Which solvable potential comes closest to the hyperbolic screened Coulomb potential?

In the continuum in three dimensions, H = −½∇² + V(r) in atomic units, with V(r) = −1/sinh(r). With n radial nodes, bound the level (n = 0, ℓ = 0) by pointwise comparison with solvable potentials. Errors, in brackets, are relative to the binding energy.

Bounds are rounded outwards (lower ones down, upper ones up). Errors and the gap come from the printed numbers.

Let U be V plus the centrifugal term. If U − W ≥ c everywhere, min–max puts each level above c plus W's level, and U − W ≤ c puts it below. Each c is proved in interval arithmetic, for rounded parameters. Only some of the forms tried are listed. On each side the last is the best, leaving aside any that barely improves on a simpler one. Errors are measured from the middle of the node count's interval.

For n = 0, ℓ = 0, U = −1/sinh(r), and a validated node count gives −0.3320 < E < −0.3319.
- The Kratzer form, W = ½[s(s − 1)/r² − b/r], has the level ½[−b²/(2n + 2s)²]. With s = 0.93 and b = 1.79: W = −0.03255/r² − 0.895/r and U − W ≥ 0, tightest at r ≈ 0.47 and ∞. Adding ½[−(1.79/1.86)²] ≈ −0.4631 gives E ≥ −0.464 (40%).
- The Eckart form, W = ½[s(s − 1)α²/sinh²(αr) − bα coth(αr)], has the level ½[−b²/(2n + 2s)² − α²(n + s)²] if b > 2α(n + s)². With α = 0.25, s = 1 and b = 2.21: W = −0.27625 coth(0.25r) and U − W ≥ 0.2735, tightest at r ≈ 0.83 and ∞. Adding ½[−(2.21/2)² − 0.25²] ≈ −0.6418 gives E ≥ −0.369 (11%).
- Coulomb, with s = 1 and b = 2: W = −1/r and U − W ≤ 0.2354, tightest at r ≈ 2.7. Adding ½[−(2/2)²] ≈ −0.5000 gives E ≤ −0.264 (20%).
- Kratzer, with s = 1.04 and b = 2.28: W = 0.0208/r² − 1.14/r and U − W ≤ 0.2896, tightest at r ≈ 0.34 and 2.2. Adding ½[−(2.28/2.08)²] ≈ −0.6008 gives E ≤ −0.311 (6.3%).
- The trigonometric Rosen–Morse form, W = ½[s(s − 1)α²/sin²(αr) − bα cot(αr)], has the level ½[−b²/(2n + 2s)² + α²(n + s)²] inside a wall at π/α. With α = 0.34, s = 1.02 and b = 2.15: W = 0.00117912/sin²(0.34r) − 0.3655 cot(0.34r) and U − W ≤ 0.179, tightest at r ≈ 1.6. Adding ½[0.3468² − (2.15/2.04)²] ≈ −0.4952 gives E ≤ −0.316 (4.8%).
The gap is 16%. This is how far the two best curves lie from U:
r | 0.27 | 0.62 | 1.2 | 2.2 | 3.5
probability inside r | 2% | 15% | 48% | 85% | 98%
Eckart, below | 0.1662 | 0.0090 | 0.0123 | 0.0541 | 0.0585
trigonometric Rosen–Morse, above | 0.0081 | 0.0118 | 0.0034 | 0.0120 | 0.0945